Density-matrix conditions for a 10-site piece of the triangular lattice in the Hubbard model

The sites, with one orbital each, lie on a triangular grid:

   1   2
     3       4
       5   6   7
 8   9
  10

The 12 nearest-neighbour bonds are 1–2–3, 5–6–7, 8–9–10, 1–3, 3–5, 4–6, 4–7, 5–9 and 8–10. The Hamiltonian is H = −t Σ hᵢⱼ + U Σ nᵢ↑nᵢ↓, where hᵢⱼ = Σσ (c†ᵢσ cⱼσ + h.c.) hops along a bond. Here t = 1 and U = 4, so energies are in units of t.

We bound E₀, the lowest energy of this finite lattice model with 12 electrons and any spin, by minimizing ⟨H⟩ under conditions that every two-electron density matrix obeys. The dual solutions are verified in interval arithmetic.

Bounds are rounded outwards (lower ones down, upper ones up). Gaps, gains and their percentages come from the printed numbers.

The one-electron levels are −2.514, −2 (twice), −0.572, 1 (five times) and 2.086, so 12 free electrons leave an open shell, with four in the five orbitals at 1. The best determinant found, with Sᶻ = 2, gives E₀ ≤ 1.508 and a Lanczos vector of spin 0 over 44,100 determinants gives E₀ ≤ 0.795, a correlation energy of 0.713.

Averaged over spin rotations and the 48 permutations of the sites that preserve H, the one- and two-electron density matrices have 203 distinct entries, which fix ⟨H⟩ and are tied by ⟨Σnᵢ⟩ = 12 and ⟨c†c(Σnᵢ − 12)⟩ = 0. Condition D asks for ⟨A†A⟩ ≥ 0 for every combination A of products cc, which gives blocks of 55 singlet and 45 triplet pairs. Alone, it lets all 66 electron pairs take the ground state of two electrons with the one-body terms divided by 11. That energy is at least −0.4242 for a singlet and −0.4104 for a triplet, so E₀ ≥ 66×(−0.4242) = −27.9972. This puts 9.81 electrons in one orbital.

Q does the same for c†c†, and G for c†c less a constant, with 100 charge and 100 spin operators. T1 and T2 ask for ⟨A†A + AA†⟩ ≥ 0 with A made of ccc or of c†cc, in which three-electron terms cancel; T2 has 1000 spin-½ and 450 spin-3/2 operators. Symmetry splits the blocks further.

conditions | largest block | seconds | E₀ ≥ | gap/correlation energy
DQ | 21 | 0.1 | −0.885 | 236%
DG | 32 | 0.4 | −0.905 | 238%
DQG | 32 | 0.4 | 0.093 | 98%
DQG + T1 | 79 | 1.6 | 0.285 | 72%
DQG + T2 terms within a bond | 35 | 0.5 | 0.131 | 93%
DQG + T2 terms on any two sites | 86 | 0.9 | 0.201 | 83%
DQG + T1 + T2 | 242 | 16 | 0.546 | 35%

The optima found violate the missing conditions by these lowest eigenvalues, for A with a unit vector of coefficients over distinct products of spin orbitals.

optimum | Q (singlet, triplet) | G (charge, spin) | T1 (spin ½, 3/2) | T2 (spin ½, 3/2)
D | −4.4, −4.4 | −14, −49 | −4.9, −4.9 | −49, −49
DQ | imposed | −0.20, −0.23 | −0.14, −0.043 | −0.33, −0.28
DG | −0.14, −0.026 | imposed | −0.10, −0.021 | −0.17, −0.066
DQG | imposed | imposed | −0.062, −0.0073 | −0.078, −0.039
DQG + T1 | imposed | imposed | imposed | −0.025, −0.033

A most violated T2 operator at the DQG optimum has 0%, 35% and 65% of its weight on one, two and three sites. Of the 0.453 that T1 and T2 gain together, T1 alone brings 42% and T2 within bonds 8%. Taking one block out of DQG lowers its unrounded bound by 0.865 for Q's singlets, 0.325 for G's spin block, 0.177 for D's singlets, 0.055 for Q's triplets and 0.045 for G's charge block, and by under 0.001 for D's triplets. Some of the uncertified optimal moments compare with the symmetry-averaged trial state's as follows.

moment | DQ | DQG | all five | trial state
⟨n₁⟩ | 1.192 | 1.196 | 1.206 | 1.220
⟨n₃⟩ | 1.199 | 1.200 | 1.184 | 1.160
⟨n₅⟩ | 1.253 | 1.226 | 1.209 | 1.197
⟨n₁↑n₁↓⟩ | 0.199 | 0.211 | 0.228 | 0.234
⟨n₃↑n₃↓⟩ | 0.212 | 0.238 | 0.244 | 0.249
⟨n₅↑n₅↓⟩ | 0.270 | 0.275 | 0.275 | 0.279
⟨h₁₂⟩ | 0.850 | 0.717 | 0.647 | 0.441
⟨h₁₃⟩ | 0.660 | 0.684 | 0.717 | 0.814
⟨h₃₅⟩ | 0.928 | 0.890 | 0.900 | 0.907
⟨S₁·S₂⟩ | −0.272 | −0.076 | −0.018 | 0.128
⟨S₁·S₃⟩ | −0.113 | −0.055 | −0.061 | −0.093
⟨S₃·S₅⟩ | −0.307 | −0.175 | −0.169 | −0.145
natural occupation 5 | 0.950 | 0.896 | 0.883 | 1.000
natural occupation 6 | 0.950 | 0.896 | 0.883 | 1.000
natural occupation 7 | 0.767 | 0.837 | 0.883 | 1.000
natural occupation 8 | 0.767 | 0.837 | 0.816 | 0.640

As the electron number N varies, the first three rungs give these lower bounds.

N | best determinant | trial spin | E₀ ≤ | DQ | DG | DQG | last gap/correlation energy
8 | −7.770 | 0 | −9.539 | −11.952 | −10.068 | −9.925 | 22%
9 | −6.058 | 1/2 | −7.548 | −10.569 | −8.561 | −8.421 | 59%
10 | −4.412 | 1 | −5.513 | −8.425 | −6.484 | −6.259 | 68%
11 | −1.479 | 1/2 | −2.492 | −4.977 | −3.940 | −3.364 | 86%
12 | 1.508 | 0 | 0.795 | −0.885 | −0.905 | 0.093 | 98%
13 | 4.547 | 5/2 | 4.212 | 3.504 | 2.608 | 4.002 | 63%
14 | 8.746 | 0 | 8.556 | 8.179 | 6.578 | 8.461 | 50%